Pairing of 15 active spin-½ fermions in an evenly spaced ladder of 4-fold levels: quasi-spin bounds

The model keeps five levels at ε = 0, 1, 2, 3, 4 (in model units), with room for 2, 2, 2, 2, 2 time-reversed pairs. Of the 15 spin-½ fermions, one in level 2 stays unpaired (seniority 1), and its fixed energy 1 is left out. With p_j pairs in level j, and S₊ = Σ S_j₊ creating a pair in any state,
H = 2 p₂ + 4 p₃ + 6 p₄ + 8 p₅ − G S₊S₋, G = 1.
Bound the lowest energy E in this sector.

Bounds are rounded outwards (lower ones down, upper ones up), and the terms that go into them to the safe side. Gaps come from the printed numbers, unless stated otherwise.

Blocking leaves Ω = 2, 1, 2, 2, 2 places for 7 pairs. The levels are quasi-spins 1, 1/2, 1, 1, 1, with S_j₊S_j₋ = p_j(Ω_j − p_j + 1). The Fermi sea p = (2, 1, 2, 2, 0) gives E ≤ 22 − 1·(2·1 + 1·1 + 2·1 + 2·1) = 15. The total quasi-spin is ≤ 9/2, so its Casimir gives S₊S₋ ≤ 7·3 = 21 and E ≥ 22 − 1·21 = 1. The state φ that attains 21 fills each level to 7/9, and has energy (7/9)·38 − 21 ≤ 8.56.

Cauchy–Schwarz. Here the hole ordering S₊S₋ = S₋S₊ + 5 does better. With weights w = 0.142, 0.083, 0.198, 0.248, 0.329 of sum 1, S₋S₊ ≤ Σ S_j₋S_j₊/w_j, so H ≥ Σ f_j(p_j) − 5 with convex f_j:
f₁ = −(1/0.142)(p + 1)(2 − p), increments 0, 14.08
f₂ = 2 p − (1/0.083)(p + 1)(1 − p), increments 14.05
f₃ = 4 p − (1/0.198)(p + 1)(2 − p), increments 4.00, 14.10
f₄ = 6 p − (1/0.248)(p + 1)(2 − p), increments 6.00, 14.06
f₅ = 8 p − (1/0.329)(p + 1)(2 − p), increments 8.00, 14.08
The 7 smallest increments end at 14.08 (next: 14.08) and give p = (1, 1, 1, 2, 2), so E ≥ −14.085 + 2 − 6.102 + 12 + 16 − 5 ≥ 4.81.

Schur complement. The state φ draws 7 of 9 places without replacement, so its energy variance is (7·2/8)·[236/9 − (38/9)²] ≤ 14.692. Orthogonal to φ the quasi-spin is ≤ 7/2, so S₊S₋ ≤ 6·2 and H ≥ 22 − 1·12 = 10. With φ's energy rounded down, the lower root of (8.555 − E)(10 − E) = 14.692 gives E ≥ 5.37.

Two-level pieces. Write H as a sum of four pieces, each with one step of the spectrum and a share of G, so that E is at least the sum of their minima. With q pairs above level k, a piece is tridiagonal in q, for two quasi-spins that Perron–Frobenius makes maximal.
k | piece | quasi-spins | q | lowest ≥
1 | 2 q − 0.13 S₊S₋ | 1, 7/2 | 5 to 7 | 7.628
2 | 2 q − 0.21 S₊S₋ | 3/2, 3 | 4 to 6 | 4.330
3 | 2 q − 0.32 S₊S₋ | 5/2, 2 | 2 to 4 | −1.095
4 | 2 q − 0.34 S₊S₋ | 7/2, 1 | 0 to 2 | −4.526
Piece 1 has diagonal (7.79, 10.18, 13.09) and off-diagonal −0.13·(√24, √14). Shifted by −7.628, its pivots are 0.162, 0.0483, 0.56 > 0.
Piece 2 has diagonal (4.85, 7.06, 10.11) and off-diagonal −0.21·(√30, √24). Shifted by −4.330, its pivots are 0.520, 0.186, 0.083 > 0.
Piece 3 has diagonal (0.48, 1.52, 3.84) and off-diagonal −0.32·(√30, √32). Shifted by 1.095, its pivots are 1.58, 0.665, 0.0040 > 0.
Summing all four, E ≥ 6.33.

Barta. No off-diagonal element of H is positive, so E is at least the least local energy Hψ/ψ of any ψ > 0. With the amplitude Π x_j^p_j on each placement of the 7 pairs, Hψ/ψ = Σ 2ε_j p_j − G[7 + (Σ p_j/x_j)(Σ (Ω_j − p_j) x_j)]. For x = 1, 0.86, 0.716, 0.574, 0.432, the five lowest of the 14 fillings p and the highest are
(2, 1, 2, 2, 0): 22 − 1·(7 + 9.4405·0.864) ≥ 6.843
(2, 1, 2, 0, 2): 26 − 1·(7 + 10.5858·1.148) ≥ 6.847
(2, 1, 0, 2, 2): 30 − 1·(7 + 11.2768·1.432) ≥ 6.851
(1, 0, 2, 2, 2): 36 − 1·(7 + 11.9073·1.86) ≥ 6.852
(2, 0, 1, 2, 2): 32 − 1·(7 + 11.5106·1.576) ≥ 6.859
(1, 1, 2, 2, 1): 30 − 1·(7 + 10.7553·1.432) ≥ 7.598
So E ≥ 6.843.

The projected BCS state (S₁₊ + 0.85 S₂₊ + 0.7 S₃₊ + 0.55 S₄₊ + 0.42 S₅₊)⁷|blocked⟩/7! has a squared norm of about 0.135, the t⁷ coefficient of (1 + t)² (1 + 0.7225 t) (1 + 0.49 t)² (1 + 0.3025 t)² (1 + 0.1764 t)². It has ⟨p⟩ ≈ 1.82, 0.879, 1.65, 1.47, 1.18 and, from unrounded values, Σ 2ε_j⟨p_j⟩ ≤ 26.61758 and ⟨S₊S₋⟩ ≥ 19.58356, so E ≤ 26.61758 − 1·19.58356 ≤ 7.0341. Barta's least and greatest local energies Hψ/ψ for a converged ψ > 0 (14 components, 10 ms) give 7.0321 ≤ E ≤ 7.0322, with ⟨p⟩ ≈ 1.82, 0.877, 1.65, 1.47, 1.19. That upper bound is a gain of 7.9678 on the sea, of which this projected state misses 0.024%.

The column G = 1 gives the gap from each lower bound above to 7.0322, as a share of that gain. The other two use their own gains, and retuned, unrounded bounds.
method | G = 0.25 | G = 1 | G = 4 | time
Casimir | 748% | 76% | 15% | <1 ms
Cauchy–Schwarz | 11% | 28% | 16% | 30 ms
Schur | 689% | 21% | 0.21% | <1 ms
two-level pieces | 104% | 8.8% | 0.44% | 30 ms
Barta | 46% | 2.4% | 0.11% | 10 ms